A one-dimensional cluster A₃B₂ with contact forces

The real line holds three bosons A of mass 1 and two bosons B of mass 3. H = Σpᵢ²/2mᵢ + Σgᵢⱼδ(xᵢ − xⱼ) over ten pairs (ħ = 1), where g(AA) = −1, g(AB) = −2 and g(BB) = −1. Is A₃B₂ stable, and where is the bottom E of its spectrum?

Decimal bounds, including those on the margin of stability, are rounded outwards (lower ones down, upper ones up). Percentages come from the printed bounds.

A pair of reduced mass μ has the cusp exp(−κ|x|), with κ = −μg: κ(AA) = 1 × 1/2 = 1/2, κ(AB) = 2 × 3/4 = 3/2 and κ(BB) = 1 × 3/2 = 3/2. So A₂ is bound at −½ × 1/2 × 1 = −1/4, AB is bound at −½ × 3/2 × 2 = −3/2 and B₂ is bound at −½ × 3/2 × 1 = −3/4.

Hall–Post: the internal kinetic energy is the sum of the pairs' relative ones with weights (mᵢ + mⱼ)/9, and each weight divides that pair's energy. That gives E ≥ −3 × (1/4)/(2/9) − 6 × (3/2)/(4/9) − (3/4)/(2/3) = −99/4 = −24.7500.

Barta: E is at least the least Hψ/ψ of any positive ψ. The product ψ of the ten cusps cancels every δ, and decays in each gap at the rate a = Σκ of the pairs spanning it. With vᵢ = −∂ᵢ ln ψ/mᵢ, the six orderings up to reflection have
ordering | a | v | Hψ/ψ = −Σ½mv² | probability
AAABB | 4, 7, 9, 6 | −4, −3, −2, 1, 2 | −8 − 9/2 − 2 − 3/2 − 6 = −22 | 28/193
AABAB | 4, 7, 7, 6 | −4, −3, 0, 1, 2 | −8 − 9/2 − 1/2 − 6 = −19 | 36/193
AABBA | 4, 7, 7, 4 | −4, −3, 0, 1, 4 | −8 − 9/2 − 3/2 − 8 = −22 | 54/193
ABAAB | 4, 7, 7, 6 | −4, −1, 0, 1, 2 | −8 − 3/2 − 1/2 − 6 = −16 | 36/193
ABABA | 4, 7, 7, 4 | −4, −1, 0, 1, 4 | −8 − 3/2 − 3/2 − 8 = −19 | 27/193
BAAAB | 6, 7, 7, 6 | −2, −1, 0, 1, 2 | −6 − 1/2 − 1/2 − 6 = −13 | 12/193
The least value, in AAABB and AABBA, proves E ≥ −22. The probabilities go as 1/Πa, halved for ABABA and BAAAB with no separate mirror image, and averaging gives E ≤ −3733/193 ≤ −19.3419.

The v need not be a gradient. Squaring ∂ᵢ + mᵢvᵢ proves E ≥ −max Σ½mv² whenever the separation speeds of two neighbours, before and after their exchange, add up to at least −2g: 2 for AA, 4 for AB and 2 for BB. The optimum rounds to this, with v reversed and negated in mirror images.
ordering | v | Σ½mv²
AAABB | −3.81, −2.81, −1.81, 0.91, 1.91 | 19.55845
AABAB | −3.88, −2.88, −0.29, 0.99, 2.2 | 19.5506
AABBA | −3.79, −2.79, −0.03, 0.97, 3.76 | 19.5556
ABAAB | −3.92, −1.41, 0, 1, 2.37 | 19.5907
ABABA | −3.87, −1.24, 0, 1.24, 3.87 | 19.5897
BAAAB | −2.49, −1, 0, 1, 2.49 | 19.6003
In AABBA, for instance, AA has 2 × 1 = 2, AB has 2.76 + 1.24 = 4 with ABABA, BB has 2 × 1 = 2 and BA has 2.79 + 1.21 = 4 with AABAB. Hence E ≥ −19.6003.

For an upper bound, let the rate in a gap depend freely on the two groups that it separates: a = 3.9 for A–A₂B₂, 6.4 for B–A₃B, 6.8 for A₂–AB₂, 7.4 for AB–A₂B and 8.7 for B₂–A₃.
ordering | probability | v | Σ½mv² | contacts Σga
AAABB | 0.1562 | −3.9, −2.9, −1.9, 23/30, 32/15 | 21.32 | −3.9 − 6.8 − 17.4 − 6.4 = −34.5
AABAB | 0.1837 | −3.9, −2.9, −0.2, 1, 32/15 | 19.20 | −3.9 − 13.6 − 14.8 − 12.8 = −45.1
AABBA | 0.3014 | −3.9, −2.9, −0.2, 7/6, 3.9 | 21.52 | −3.9 − 13.6 − 7.4 − 7.8 = −32.7
ABAAB | 0.1688 | −3.9, −7/6, 0, 1, 32/15 | 16.97 | −7.8 − 14.8 − 7.4 − 12.8 = −42.8
ABABA | 0.1385 | −3.9, −7/6, 0, 7/6, 3.9 | 19.29 | −7.8 − 14.8 − 14.8 − 7.8 = −45.2
BAAAB | 0.0514 | −32/15, −1, 0, 1, 32/15 | 14.65 | −12.8 − 7.4 − 7.4 − 12.8 = −40.4
The unrounded entries give E ≤ −19.4577, and sums of 3, 8 and 24 such functions, with identical particles told apart and then symmetrized, give −19.4894, −19.4999 and −19.5025 (5.3 s).

Against E ≤ −19.5025, relative gaps are 27% for Hall–Post, 13% for Barta and 0.33% for the unrounded v, whose bound is −19.5670 (20 ms). Uncertified, the optimum's multipliers (and the trial state) give probability 0.321 (0.308) to AABBA, 0.183 (0.185) to AABAB and 0.152 (0.162) to ABAAB, the trial state's three likeliest orderings, while ⟨δ⟩ is 1.85 (1.84) for AA, 2.54 (2.52) for AB and 3.09 (3.17) for BB.

The same bound on the fragments gives thresholds of at least −11.3224 for A + A₂B₂, −31/4 for B + A₃B, −11/2 for AB + A₂B, at least −5.3708 for A₂ + AB₂ and −7/4 for B₂ + A₃. So A₃B₂ is stable, by at least 8.1801, or about 42% of |E|.